Ternary alloy on the square lattice: how to share the energy among clusters

The infinite square lattice consists of the integer points (x, y), with metric R² = x² + y². Each site holds an atom X, Y or Z. An X or Y has the energy −μ, and a pair of them has V, labelled by its symmetry class and species. Z has no energy.

class | R² | example | pairs per site
1 | 1 | (0,0) to (1,0) | 2
2 | 2 | (0,0) to (1,1) | 2

Bound the ground-state energy per site, E₀, for (V₁_XX, V₁_YY, V₁_XY, V₂_XX, V₂_YY, V₂_XY, μ_X, μ_Y) = (3, 2, 1, 3, 1, 1, 6, 3), (10, 2, 8, 6, 4, −5, 3, 16) and (3, 1, 1, 1, 1, 2, 2, 4).

With θ and P the fractions of sites and of ordered pairs that hold those species, the energy per site is E = 2V₁_XX P₁_XX + 2V₁_YY P₁_YY + 4V₁_XY P₁_XY + 2V₂_XX P₂_XX + 2V₂_YY P₂_YY + 4V₂_XY P₂_XY − μ_X θ_X − μ_Y θ_Y. If a cluster's energy ε averages to E over its symmetry images, then E₀ ≥ min ε. Equal shares divide each coefficient by the number of such terms in the cluster. Optimized shares, from a linear program, move weight between terms that are congruent under the lattice's symmetries. Consistent marginals also allow differences of congruent products that are not in H, which average to zero too. Every bound is checked exactly on all states. The clusters need not be nested, and a site's letter also stands for its value.

sites | cluster | terms in θ_X, θ_Y, P₁_XX, P₁_YY, P₁_XY, P₂_XX, P₂_YY, P₂_XY | states up to symmetry
4 | a (0,0), b (1,0), c (0,1), d (1,1) | 4, 4, 4, 4, 8, 2, 2, 4 | 21
5 | a (0,−1), b (−1,0), c (0,0), d (1,0), e (0,1) | 5, 5, 4, 4, 8, 4, 4, 8 | 63
6 | a (0,0), b (1,0), c (2,0), d (0,1), e (1,1), f (2,1) | 6, 6, 7, 7, 14, 4, 4, 8 | 216
7 | a (0,0), b (1,0), c (0,1), d (1,1), e (2,1), f (1,2), g (2,2) | 7, 7, 8, 8, 16, 6, 6, 12 | 648

The 4-site cluster can be checked by hand. The table below lists its states up to symmetry, with their sums of the terms in θ_X, θ_Y, P₁_XX, P₁_YY, P₁_XY, P₂_XX, P₂_YY, P₂_XY, and their energies.
For (3, 2, 1, 3, 1, 1, 6, 3), equal shares for (θ_X, θ_Y, P₁_XX, P₁_YY, P₁_XY, P₂_XX, P₂_YY, P₂_XY) are (−3/2, −3/4, 3/2, 1, 1/2, 3, 1, 1), which gives ε₁ ≥ −7/4.
For (10, 2, 8, 6, 4, −5, 3, 16), equal shares are (−3/4, −4, 5, 1, 4, 6, 4, −5), which gives ε₂ ≥ −39/4.
For (3, 1, 1, 1, 1, 2, 2, 4), equal shares are (−1/2, −1, 3/2, 1/2, 1/2, 1, 1, 2), which gives ε₃ ≥ −3/2.

abcd | sums of its terms | 4ε₁ | 4ε₂ | 2ε₃
ZZZZ | 0, 0, 0, 0, 0, 0, 0, 0 | 0 | 0 | 0
ZZZX | 1, 0, 0, 0, 0, 0, 0, 0 | −6 | −3 | −1
ZZZY | 0, 1, 0, 0, 0, 0, 0, 0 | −3 | −16 | −2
ZZXX | 2, 0, 1, 0, 0, 0, 0, 0 | −6 | 14 | 1
ZZXY | 1, 1, 0, 0, 1, 0, 0, 0 | −7 | −3 | −2
ZZYY | 0, 2, 0, 1, 0, 0, 0, 0 | −2 | −28 | −3
ZXXZ | 2, 0, 0, 0, 0, 1, 0, 0 | 0 | 18 | 0
ZXXX | 3, 0, 2, 0, 0, 1, 0, 0 | 6 | 55 | 5
ZXXY | 2, 1, 0, 0, 2, 1, 0, 0 | 1 | 34 | 0
ZXYZ | 1, 1, 0, 0, 0, 0, 0, 1 | −5 | −39 | 1
ZXYX | 2, 1, 1, 0, 1, 0, 0, 1 | −3 | −6 | 4
ZXYY | 1, 2, 0, 1, 1, 0, 0, 1 | −2 | −35 | 1
ZYYZ | 0, 2, 0, 0, 0, 0, 1, 0 | −2 | −16 | −2
ZYYX | 1, 2, 0, 0, 2, 0, 1, 0 | −4 | 13 | −1
ZYYY | 0, 3, 0, 2, 0, 0, 1, 0 | 3 | −24 | −2
XXXX | 4, 0, 4, 0, 0, 2, 0, 0 | 24 | 116 | 12
XXXY | 3, 1, 2, 0, 2, 1, 0, 1 | 11 | 51 | 9
XXYY | 2, 2, 1, 1, 2, 0, 0, 2 | 4 | −22 | 8
XYYX | 2, 2, 0, 0, 4, 1, 1, 0 | 6 | 66 | 2
XYYY | 1, 3, 0, 2, 2, 0, 1, 1 | 5 | −15 | 3
YYYY | 0, 4, 0, 4, 0, 0, 2, 0 | 12 | −16 | 0

For (3, 2, 1, 3, 1, 1, 6, 3), take species Y at (0,0); species X at (0,1); otherwise species Z, with periods (2,0), (0,2) (4-site 2×2 cell). Its moments (θ_X, θ_Y, P₁_XX, P₁_YY, P₁_XY, P₂_XX, P₂_YY, P₂_XY) are (1/4, 1/4, 0, 0, 1/8, 0, 0, 0), so E₀ ≤ −7/4. The table gives a lowest state of each cluster under equal shares, and its lower bounds. Gaps, in brackets, are relative to the ordering energy (a uniformly random configuration’s energy minus this one’s), −1/9 + 7/4 = 59/36. Consistent marginals gain nothing over optimized shares on these clusters. An entry “same” repeats the bound to its left.

sites | lowest state | equal | optimized
4 | ZZXY | −7/4 | same
5 | ZXZXZ | −12/5 (40%) | −2 (15%)
6 | XZXYZY | −17/7 (41%) | −7/4
7 | XZYZXZY | −29/14 (20%) | −7/4

So E₀ = −7/4. On 5 sites equal shares pick ZXZXZ, which, averaged over the cluster's symmetries, gives ⟨cˣ⟩ = 0 but ⟨aˣ⟩ = 1/2 (aˣ is 1 if a holds X, and otherwise 0), although these are congruent.

For (10, 2, 8, 6, 4, −5, 3, 16), take species Y at (0,0); species X at (1,1); otherwise species Z, with periods (2,0), (0,2) (4-site 2×2 cell). Its moments are (1/4, 1/4, 0, 0, 0, 0, 0, 1/4), so E₀ ≤ −39/4. Gaps, in brackets, are relative to the ordering energy, −1/9 + 39/4 = 347/36. Consistent marginals gain nothing over optimized shares on these clusters.

sites | lowest state | equal | optimized
4 | ZXYZ | −39/4 | same
5 | XYZYX | −88/5 (81%) | −51/5 (4.7%)
6 | ZXZYZY | −65/6 (11%) | −39/4
7 | ZXYZYXZ | −254/21 (24%) | −39/4

So E₀ = −39/4.

For (3, 1, 1, 1, 1, 2, 2, 4), take species Y where y ≡ 0 mod 2; otherwise species Z (2-site cell). Its moments are (0, 1/2, 0, 1/4, 0, 0, 0, 0), so E₀ ≤ −3/2. Gaps, in brackets, are relative to the ordering energy, 2/3 + 3/2 = 13/6. Consistent marginals gain nothing over optimized shares on these clusters.

sites | lowest state | equal | optimized
4 | ZZYY | −3/2 | same
5 | ZYZYZ | −8/5 (4.6%) | −3/2
6 | YZYYZY | −44/21 (27%) | −3/2
7 | YZYZYZY | −25/14 (13%) | −3/2

So E₀ = −3/2. On 5 sites equal shares pick ZYZYZ, which gives ⟨cʸ⟩ = 0 but ⟨aʸ⟩ = 1/2.

The linear programs for the two largest clusters took 0.09 s on 6 sites and 0.2 s on 7 sites.